Stretching zero-point energy of 1,1-difluorocyclopropane

Consider the 4 bonds to hydrogen of 1,1-difluorocyclopropane (SMILES FC1(F)CC1), leaving out all other motion: 1, 2, 3 and 4 are C–H (1.093 Å, a = 1.92 Å⁻¹). With Δrᵢ a bond's extension and aᵢ its Morse parameter, let xᵢ = aᵢΔrᵢ ∈ ℝ, pᵢ = −i∂/∂xᵢ and yᵢ = 1 − exp(−xᵢ). Wilson's kinetic matrix and B3LYP/def2-SVP force constants, rounded and without couplings under 0.4%, give symmetric matrices g and f. In cm⁻¹, H = p·gp + y·fy, with

p·gp = 66.8(p₁² + p₂² + p₃² + p₄²) − 4.5(p₁p₂ + p₃p₄),
y·fy = 38200(y₁² + y₂² + y₃² + y₄²).

Bound its lowest eigenvalue E. All claims are about this model, not about experiment.

Bounds, including any figure marked "at least", are rounded outwards (lower ones down, upper ones up); within lower bounds, ε and d·η/2 are rounded up, and the bonds' energies down, while the full N is shrunk slightly. The percentages below come from the printed numbers.

Uncoupled, each bond would be a Morse oscillator with energy √(gᵢᵢfᵢᵢ) − gᵢᵢ/4, in all 4·1580.7229 = 6322.8916. Since |2gᵢⱼpᵢpⱼ| ≤ ε(gᵢᵢpᵢ² + gⱼⱼpⱼ²) for ε = |gᵢⱼ|/√(gᵢᵢgⱼⱼ), and likewise for f, paying for the cross terms leaves the shares (0.966, 0.966, 0.966, 0.966) of the gᵢᵢ and (1, 1, 1, 1) of the fᵢᵢ. So E ≥ 4·1553.89 = 6215.56, and with one quantum in bond 1 the next level is at least 9226.57.

Completing a square with any vector field F(x) gives p·gp ≥ div F − F·g⁻¹F. Take F = N(y − η) for a matrix N with diagonal d, so that div F = Σdᵢ(1 − yᵢ), and put η = f⁻¹d/2. What remains is a quadratic form, and

E ≥ tr N − d·η/2 whenever f − Nᵀg⁻¹N ⪰ 0.

For N = diag(1570.2, 1570.2, 1570.2, 1570.2) that matrix has the pivots 1250, 8.72, 1250, 8.72, and E ≥ 6280.8 − 64.55. The choice N = √(gf) makes the matrix vanish. Its trace is half the sum of the harmonic frequencies 3140.6, 3140.6, 3248.2, 3248.2, which before their rounding is at least 6388.7852. It has d = (1597.20, 1597.20, 1597.20, 1597.20) and η = (0.0209, 0.0209, 0.0209, 0.0209), whose unrounded values give d·η/2 ≤ 66.7811. A rounded version that passes the test exactly is N = [1597.19, −26.91, 0, 0; −26.91, 1597.19, 0, 0; 0, 0, 1597.19, −26.91; 0, 0, −26.91, 1597.19], which gives 6321.979.

From above, take the product of exp(−bᵢ(1 − mᵢ)xᵢ + bᵢyᵢ), with b = (23.91, 23.91, 23.91, 23.91) and means ⟨y⟩ = m = (0.0209, 0.0209, 0.0209, 0.0209). Its energy is 3127.614 (kinetic) + 3128.534 (variances) + 66.745 (m·fm). Ritz's method multiplies it by polynomials in y. Each distance below is to the best opposite bound, 6322.010516 or 6322.010517, relative to the anharmonic correction 66.7811.

method | bound | distance | time
N diagonal | ≥ 6216.25 | 158% | 20 ms
N on bonds that meet (8 entries) | ≥ 6322.0041 | 0.0096% | 20 ms
N full (16 entries) | ≥ 6322.0041 | 0.0096% | 1 ms
degree 0 (1 function) | ≤ 6322.90 | 1.3% | 20 ms
degree 2 (15 functions) | ≤ 6322.023 | 0.019% | 20 ms
degree 4 (70 functions) | ≤ 6322.010528 | 1.8×10⁻⁵% | 20 ms
degree 6 (210 functions) | ≤ 6322.010517 | 1.5×10⁻⁶% | 40 ms

Temple's inequality, with the variance 0.0007516 at degree 6 and the next level's bound 9226.57, gives E ≥ 6322.010516. That beats the full N. So 6322.010516 ≤ E ≤ 6322.010517 for 1,1-difluorocyclopropane, and the uncoupled value is too high by at least 0.88.

Forcing some entries of N to zero, and maximizing its trace again, shows what the 3 kinds of pair with the largest |NᵢⱼNⱼᵢ| are worth; the loss is the fall in the lower bound. Couplings are relative to the geometric mean of the diagonal, and the correlation of the y's is the Ritz state's.

pairs | bonds | in g | in f | correlation | loss
(1,2) (3,4) | C–H, C–H | −0.034 | 0 | −0.017 | 110
(1,3) (2,4) | C–H, C–H | 0 | 0 | 0.000 | <0.3
(1,4) (2,3) | C–H, C–H | 0 | 0 | 0.000 | <0.3

For other masses, recalculate the full N, and the Ritz value at degree 6 with b and m adapted to the new g. A deuteron on bond 1 makes g₁₁ = 35.99 and 5904.5540 ≤ E ≤ 5904.5615.

Gaps and ratios use the printed bounds unless stated. Intermediate decimals and uncertified values are each rounded from full precision. The final lower bound is from Temple's inequality. The rounded N that is printed proves less.